Quantum free energy of scalar vibrations on a three-dimensional net with coordination 5, 6 and 7 at T = 1/2

The infinite net has sites A, B and C in each cell (r₁,r₂,r₃). The bonds are A–B, A–B(0,1,0), A–B(0,0,−1), A–C(1,−1,0), A–C(1,0,−1), B–C, B–C(0,−1,0), B–C(0,0,−1), B–C(0,−1,−1) and their translates, where a bare letter means cell 0. Each site has one displacement u, with mass 1. Bonds have energy ½κ(u − u′)², with κ = 1 on every bond. With ħ and Boltzmann's constant 1, bound W, the excess of the quantum over the classical free energy per mode.

Bounds are rounded outwards (lower ones down, upper ones up), and the gaps between them come from the printed numbers. The factor by which the site weights grow is rounded up to a multiple of 1/2.

W is the mean of g = T ln(sinh y/y), y = √x, over the eigenvalues x = ω² of D, the matrix of force constants. As a sum of T ln(1 + x/ν²) over Matsubara frequencies ν, g(x) has derivatives of alternating sign. The absolute entries of D map the site weights (4, 6, 5) to (48, 74, 62), at most 25/2 times as much, so x ≤ 25/2.

Summing the squares in a row of Dᵏ gives the diagonal of D²ᵏ.
At A, D²: 5² + 5×1² = 30; D⁴: 30² + 3×12² + 2×11² + 3² + 3×2² + 19×1² = 1614; D⁶: 208² + 124² + 2×123² + 2×102² + 54² + 3×36² + 11×18² + 6×17² + 2×16² + 8² + 2×6² + 4×5² + 2×4² + 12×3² + 15×2² + 14×1² = 122770.
At B, D²: 7² + 7×1² = 56; D⁴: 56² + 4×13² + 3×12² + 4×3² + 3×2² + 14×1² = 4306; D⁶: 480² + 4×144² + 124² + 2×123² + 4×59² + 2×39² + 36² + 2×20² + 12×18² + 8² + 12×5² + 2×4² + 8×3² + 13×2² + 14×1² = 382462.
At C, D²: 6² + 6×1² = 42; D⁴: 42² + 4×13² + 2×11² + 3² + 8×2² + 13×1² = 2736; D⁶: 326² + 4×144² + 2×102² + 54² + 4×38² + 4×36² + 2×19² + 11×18² + 2×6² + 8×5² + 2×4² + 10×3² + 14×2² + 14×1² = 228654.

For k = 0, 1, …, the moments mₖ = ⟨xᵏ⟩ begin 1, 6, 128/3, 338, 8656/3, 26016, 733886/3, 2377976. The means of (25/2 − x)xᵏ begin 13/2, 97/3, 586/3, 4019/3, 30152/3, 241714/3.

A Gauss, Radau or Lobatto rule replaces the spectrum by a few weighted nodes with the same moments up to order K, fixing none, one or both ends of x's range as nodes. The others are the roots of a polynomial that is orthogonal under the weight which vanishes at those ends. The rule integrates a Hermite interpolant of g, whose remainder has one sign, so rules with a node at 0 give lower bounds and the others upper bounds.
K = 1: Lobatto gives (13/25) g(0) + (12/25) g(25/2), so W ≥ 0.378.
   Gauss gives g(6), so W ≤ 0.427.
K = 2: Radau gives (5/32) g(0) + (27/32) g(64/9), so W ≥ 0.4167.
   Radau gives (507/587) g(194/39) + (80/587) g(25/2) ≈ 0.3124 + 0.1076, so W ≤ 0.4200.
K = 3: Lobatto gives 0.09183 g(0) + 0.82865787 g(586/97) + 0.0795105 g(25/2) ≈ 0 + 0.3555291 + 0.0627605, so W ≥ 0.41828.
   Gauss, from the roots of 30x² − 369x + 934, gives 0.52900 g(3.5637) + 0.47100 g(8.7363) ≈ 0.14178 + 0.27698, so W ≤ 0.41876.
K = 4: Radau, from the roots of 467x² − 6504x + 19943, gives 0.04234 g(0) + 0.617832 g(4.55794) + 0.3398304 g(9.369256) ≈ 0 + 0.2067477 + 0.2118610, so W ≥ 0.418608.
   Radau, from the roots of 4036x² − 43057x + 92894, gives 0.3949944 g(3.0025) + 0.5685543 g(7.66574) + 0.03645132 g(25/2) ≈ 0.090483 + 0.299411 + 0.028772, so W ≤ 0.418666.
K = 5: Lobatto, from the roots of 46447x² − 569610x + 1516711, gives 0.027105 g(0) + 0.5010757 g(3.908171) + 0.447828 g(8.35548) + 0.023991 g(25/2) ≈ 0 + 0.146028 + 0.253670 + 0.018937, so W ≥ 0.418635.
   Gauss, from the roots of 149x³ − 2778x² + 15008x − 21882, gives 0.246883 g(2.35476) + 0.5560531 g(6.152192) + 0.1970639 g(10.13734) ≈ 0.0451273 + 0.2423772 + 0.1311403, so W ≤ 0.418645.

Gaps are relative to the last row's midpoint, W ≈ 0.419.
K | W ≥ | W ≤ | gap/W
6 | 0.4186408 | 0.4186424 | 0.00038%
7 | 0.41864144 | 0.41864171 | 6.4×10⁻⁵%
These rules and 16 exact moments took 0.08 s. The Wigner–Kirkwood series begins 1/2 − 16/135 + 169/2835 − 541/14175 ≈ 0.4029. Over a range of T, K = 7 gives:
T | W ≥ | W ≤
2 | 0.123204 | 0.123205
1 | 0.236795 | 0.236796
1/2 | 0.418641 | 0.418642
1/4 | 0.636136 | 0.636176
1/8 | 0.82720 | 0.82761

The derivatives of √x and ln x alternate too, so the K = 7 rules put the zero-point energy per mode at 1.1893 ≤ ⟨ω⟩/2 ≤ 1.1922. For the classical free energy T⟨ln(ω/T)⟩ they give only the upper bound 0.7649, since the lower rule has a node at ω = 0.